Ground state of 18 particles with the Yukawa repulsion exp(−4r)/r in a hard-walled ball

18 identical classical particles are confined to the ball ρ ≤ 1 in 3 dimensions. Each of the 153 pairs adds v = exp(−4r)/r, with r the straight-line distance. Enclose the lowest energy E₀ over all configurations.

Bounds are rounded outwards (lower ones down, upper ones up). Gaps come from the printed bounds.

The tangent in r² at r = 1.46 gives v ≥ 0.0088062 − 0.0031966r² (rounded outwards). All points lie in a ball of squared radius 1, so Σ_pairs r² ≤ 324, and E₀ ≥ 0.31.

The best of 600 numerical descents (point group D5h), with its particles grouped by ρ, and with distances and energies from the unrounded positions:
particles | ρ | nearest r | Σv within
1 | 0 | 1 | 0
17 | 1 | 0.85 to 0.88 | 1.544
Pairs between rows add 0.311. The total, verified and rounded up, gives E₀ ≤ 1.855.

Let K(x, x′) = Σ_m K_m(ρ, ρ′) P_m(cos γ), with Legendre polynomials of the angle γ at the centre. If each K_m is a positive semidefinite form in a few functions of ρ, then Σ_ij K, with i = j included, is a sum of squares. Subtracting it and sharing the one-body terms among the pairs gives E₀ ≥ 153 min [v − 2K(x, x′) + W(x) + W(x′)] with W = −K(x, x)/17. With functions adapted to the trial configuration above, a semidefinite program picks K at sampled positions, and the minimum is then bounded rigorously on small cells that cover all positions. Its dual, the relaxed optimum, is a pair distribution that no configuration need have. The table gives its (uncertified) particle count and mean ρ in zones cut midway between the rows above, omitting zones with under 0.01 and merging neighbours whose means nearly coincide. Gaps are relative to 18a|v′(a)| = 3.10, with a = 0.851 the median nearest distance.
functions for m = 0, 1, … | relaxed optimum | lower bound | gap | seconds
3 1 1 | 0.01 at 0.28, 17.99 at 1 | 0.70 | 37% | 8.4
4 2 1 1 1 | 18 at 1 | 1.584 | 8.7% | 7.2
4 3 2 2 1 1 1 | 1 at ≈0, 17 at 1 | 1.806 | 1.6% | 6.3
5 3 3 2 2 1 1 1 1 0 1 | 0.96 at ≈0, 17.04 at 1 | 1.810 | 1.5% | 8.0
5 4 3 3 2 2 2 1 1 1 1 1 1 | 1 at ≈0, 17 at 1 | 1.815 | 1.3% | 9.8

A harmonic costs nothing on a thin shell where its own sum vanishes. On the trial's largest row, the unrounded angles give Σ_ij P_m(cos γ) = 0, 0.03, 0, 0.09, 1.87, 3.18, 64.74, 34.01, 0.04, 14.31, 3.74, 5.04 for m = 1 to 12. Of the best kernel's gap of 0.040 (with shares from unrounded values), 56% is the trial's Σ_ij K, led by m = 5 (30%), m = 6 (13%), m = 10 (7%) and m = 4 (3%). Passing from sampled positions to whole cells loses 2%, and the rest is pairs above the minimum.

The number n of particles with ρ < 0.5 is 1 in the trial and 1 in the best kernel's relaxed optimum. Once n is fixed, pairs with two, one or no particles there can have separate minima. For n = 1 a new kernel gives 17 × 0.012403 + 136 × 0.011801 ≥ 1.815. One more kernel is made for n = 0 and one for n = 2 to 18 together (31 s in all), and each n takes the best bound from any kernel, the earlier ones included:
n | E, at least
0 | 1.826
1 | 1.815
2 | 2.048
3 | 2.306
4 to 18 | 2.551
Bounds above 1.855 rule out all but n = 0 and 1 for a ground state. In all, 1.815 ≤ E₀ ≤ 1.855, a gap of 1.3% against the tangent's 50%.